Weighted clusters for the spin-1/2 Heisenberg model in a field on the trellis lattice, J = (1, 1, 0.3), h = 0.6

Spins 1/2 sit on the infinite trellis lattice (3³.4²). Its 2D cell has two sites (A1, A2), and A1(1,0) is A1 shifted by (1,0) cells. Each cell's five bonds form three symmetry classes:
class 1, J₁ = 1: A1–A1(1,0), A2–A2(1,0) (making chains)
class 2, J₂ = 1: A1–A2, A1–A2(1,0) (making chains)
class 3, J₃ = 0.3: A1–A2(0,1) (making dimers)
H = Σ J Sᵢ·Sⱼ − h Σ Sᶻᵢ counts each bond once, with h = 0.6 and ħ = 1. Bound the ground-state energy per site, e.

Bounds are rounded outwards (lower ones down, upper ones up). Unless stated otherwise, gaps and percentages come from the printed numbers.

Let c₁, c₂, c₃ be the means of ⟨S·S⟩ over each class and m that of ⟨Sᶻ⟩ over the sites. Then e = c₁ + c₂ + 0.15 c₃ − 0.6 m. Let each bond take the field (6/43)|J| from each end. One bond splits by its total Sᶻ, with levels −0.75, 0.25, 19/172, 67/172 in classes 1 and 2; −0.225, 0.075, 57/1720, 201/1720 in class 3. Term by term, e ≥ −2 × 0.75 − (1/2) × 0.225 = −1.6125.

Any state bounds e from above. These repeat a unit along the given cell vectors, perhaps with commuting or disjoint gates on top, so that interval arithmetic can evaluate them on the infinite lattice.
optimized unit | repeated by | e ≤
ten unentangled spins | (3,−1) (2,1) | −0.3433
ten spins with 25 commuting gates exp(−iθSᶻSᶻ), one a bond, in local axes | (3,−1) (2,1) | −0.4614
one 16-site cluster | (3,1) (2,−2) | −0.4830
one 14-site cluster joined by one 4-site gate | (3,−1) (1,2) | −0.4951

For Anderson's cluster bound, spread one cell's total couplings, 2 for c₁, 2 for c₂, 0.3 for c₃ and −1.2 for m, over the matching terms in a cluster, to make an operator W. Averaged over its symmetry copies, ⟨W⟩ = 2e in the ground state, so e ≥ λ/2 for its lowest eigenvalue λ. The weights can be tuned, and other terms added with weights that cancel over equivalent places, since neither changes that average. These are six of 50 clusters tried with tuned weights, each the best trade-off of bound and simplicity in its size range, except V, picked as a weaker contrast:
I, A1 with its five neighbours: A1, A2(0,1), A2, A2(1,0), A1(1,0), A1(−1,0)
II, A1 with its five neighbours and two further sites: A1, A2(0,1), A2, A2(1,0), A1(1,0), A1(−1,0), A1(2,0), A1(−2,0)
III, A1 with its five neighbours and four further sites: A1, A2(0,1), A2, A2(1,0), A1(1,0), A1(−1,0), A2(−1,0), A2(2,0), A1(2,0), A1(−2,0)
IV, A1 with its five neighbours and six further sites: A1, A2(0,1), A2, A2(1,0), A1(1,0), A1(−1,0), A2(1,1), A2(−1,1), A2(−1,0), A2(2,0), A1(2,0), A1(−2,0)
V, a class-3 bond with four of its eight neighbours and six further sites: A1, A2(0,1), A2, A1(0,1), A2(1,0), A1(−1,1), A1(0,−1), A1(1,−1), A2(0,2), A2(−1,2), A2(1,−1), A1(−1,2)
VI, A1 with its five neighbours and eight further sites: A1, A2(0,1), A2, A2(1,0), A1(1,0), A1(−1,0), A2(1,1), A2(−1,1), A1(0,1), A1(−1,1), A2(−1,0), A2(2,0), A1(2,0), A1(−2,0)

The table has certified lower bounds on e, with the number of free weights in brackets. The gap is from a row's best bound to the best trial state's energy, relative to that energy's magnitude, 0.4951.
cluster | sites | bonds by class | equal weights | tuned weights | added pair terms | added three-site terms | gap | seconds
I | 6 | 3+4+1 | −0.7416 | −0.5824 (5) | −0.5823 (9) | −0.5757 (17) | 16% | 0.4
II | 8 | 5+4+1 | −0.6949 | −0.5726 (7) | −0.5641 (17) | −0.5591 (46) | 13% | 1
III | 10 | 7+8+1 | −0.6283 | −0.5560 (11) | −0.5544 (35) | −0.5480 (147) | 11% | 13
IV | 12 | 9+8+3 | −0.6304 | −0.5462 (14) | −0.5407 (56) | not run | 9.2% | 7
V | 12 | 4+8+5 | −0.8456 | −0.7557 (6) | −0.7549 (20) | −0.7549 (74) | 52% | 5
VI | 14 | 10+12+3 | −0.6291 | −0.5438 (18) | −0.5383 (80) | not run | 8.7% | 55
On VI, tuned weights close 64% of the gap from −0.6291 and added pair terms 4.1%. The 10 sites of III beat the 12 of V by 0.2069.

Number the sites of IV from 1 to 12. Each row's terms share its weight evenly.
for | terms | equal weight | mean in a ground state of that W | tuned weight
c₁ | 1–5, 1–6 | 4/9 | −0.295 | 1.155
c₁ | 2–7, 2–8 | 4/9 | −0.481 | 0.03
c₁ | 3–4 | 2/9 | −0.217 | 0.153
c₁ | 3–9, 4–10 | 4/9 | −0.509 | 0.163
c₁ | 5–11, 6–12 | 4/9 | −0.443 | 0.499
c₂ | 1–3, 1–4 | 0.5 | −0.069 | 0.753
c₂ | 3–6, 4–5 | 0.5 | −0.247 | 0.631
c₂ | 5–10, 6–9 | 0.5 | 0.057 | 0.407
c₂ | 9–12, 10–11 | 0.5 | −0.314 | 0.209
c₃ | 1–2 | 0.1 | −0.195 | 0.102
c₃ | 5–7, 6–8 | 0.2 | −0.190 | 0.198
m | 1 | −0.1 | 0.283 | −0.306
m | 2 | −0.1 | −0.204 | −0.02
m | 3, 4 | −0.2 | 0.032 | −0.241
m | 5, 6 | −0.2 | −0.177 | −0.438
m | 7, 8 | −0.2 | 0.342 | −0.023
m | 9, 10 | −0.2 | 0.083 | −0.095
m | 11, 12 | −0.2 | 0.180 | −0.077
Equal weights let c₂ be −0.314 on 9–12 but 0.057 on the equivalent 5–10. Tuning gives these two terms the weights 0.10 and 0.20, and both means become −0.097 in a mixture of the tuned W's lowest states. For total Sᶻ = −2, −1, 0, 1, 2, W's lowest levels are −1.0259, −1.0865, −1.0924, −1.0922, −1.0922, and no other sector goes below the least of them. With these rounded weights, interval Cholesky factorization proves W ≥ −1.0924, so e ≥ −0.5462.

That optimum still tells apart operators that the lattice makes equivalent. Added terms equalize the sets (a), (b) and (c) in turn, each the best of up to four tried, using five of the 42 further free weights.
set | added terms | mean just before its turn | weight
(a) | SˣSˣ + SʸSʸ on 1–11, 1–12 | 0.104 | −0.032
(a) | SˣSˣ + SʸSʸ on 3–10, 4–9 | 0.084 | −0.045
(a) | SˣSˣ + SʸSʸ on 5–6 | 0.104 | 0.032
(a) | SˣSˣ + SʸSʸ on 7–8 | 0.203 | 0.045
(b) | SˣSˣ + SʸSʸ on 2–11, 2–12 | −0.130 | −0.073
(b) | SˣSˣ + SʸSʸ on 5–8, 6–7 | −0.075 | 0.073
(c) | Sᶻ₂Sᶻ₁₀, Sᶻ₂Sᶻ₉ | −0.069 | −0.063
(c) | Sᶻ₃Sᶻ₇, Sᶻ₄Sᶻ₈ | −0.025 | 0.063
The 18 earlier weights are now 1.147, 0.023, 0.163, 0.179, 0.488, 0.757, 0.648, 0.419, 0.176, 0.117, 0.183, −0.313, −0.019, −0.237, −0.446, −0.027, −0.084, −0.074. With this rounding, W ≥ −1.0870, so e ≥ −0.5435, a gain of 0.0027. With unrounded weights, the three steps bring 40%, 33% and 27% of the gain. The table's −0.5407 comes from a separate certificate, with all 56 free weights tuned to seven decimals.

The best lower bound is the table's entry for VI with added pair terms, whose certificate isn't printed. So −0.5383 ≤ e ≤ −0.4951, which is 0.1518 to 0.1950 below the unentangled state's −0.3433. Diagonalizing 14 sites with periods (3,−1) (1,2) gives an uncertified −0.5214.
uncertified mean | optimum of cluster VI | best trial state | difference × coefficient in e
c₁ | −0.3835 | −0.3519 | 0.0316
c₂ | −0.0945 | −0.0987 | −0.0042
c₃ | −0.1781 | −0.0797 | 0.0148
m | 0.0559 | 0.0544 | 0.0009
The last column adds up to 0.0431, which differs from cluster VI's gap of 0.0432 owing to rounding.

Retuning cluster IV, without added terms, at other values of h gives these bounds, beside its uncertified means:
h | e ≥ | c₁ | c₂ | c₃ | m
0 | −0.5292 | −0.39 | −0.11 | −0.21 | 0.00
0.2 | −0.5316 | −0.39 | −0.11 | −0.21 | 0.02
0.4 | −0.5373 | −0.39 | −0.10 | −0.21 | 0.04
0.8 | −0.5589 | −0.38 | −0.09 | −0.22 | 0.07
1 | −0.5761 | −0.36 | −0.09 | −0.22 | 0.10
1.4 | −0.6235 | −0.32 | −0.07 | −0.20 | 0.14
Used as a trial state at another h, the original ground state has energy e + (−m)(h − 0.6), which can't be below that row's bound. Since e ≤ −0.4951, h = 1.4 gives m ≤ (−0.6235 + 0.4951)/(−0.8) ≤ 0.161 and h = 0 gives m ≥ (−0.5292 + 0.4951)/0.6 ≥ −0.057.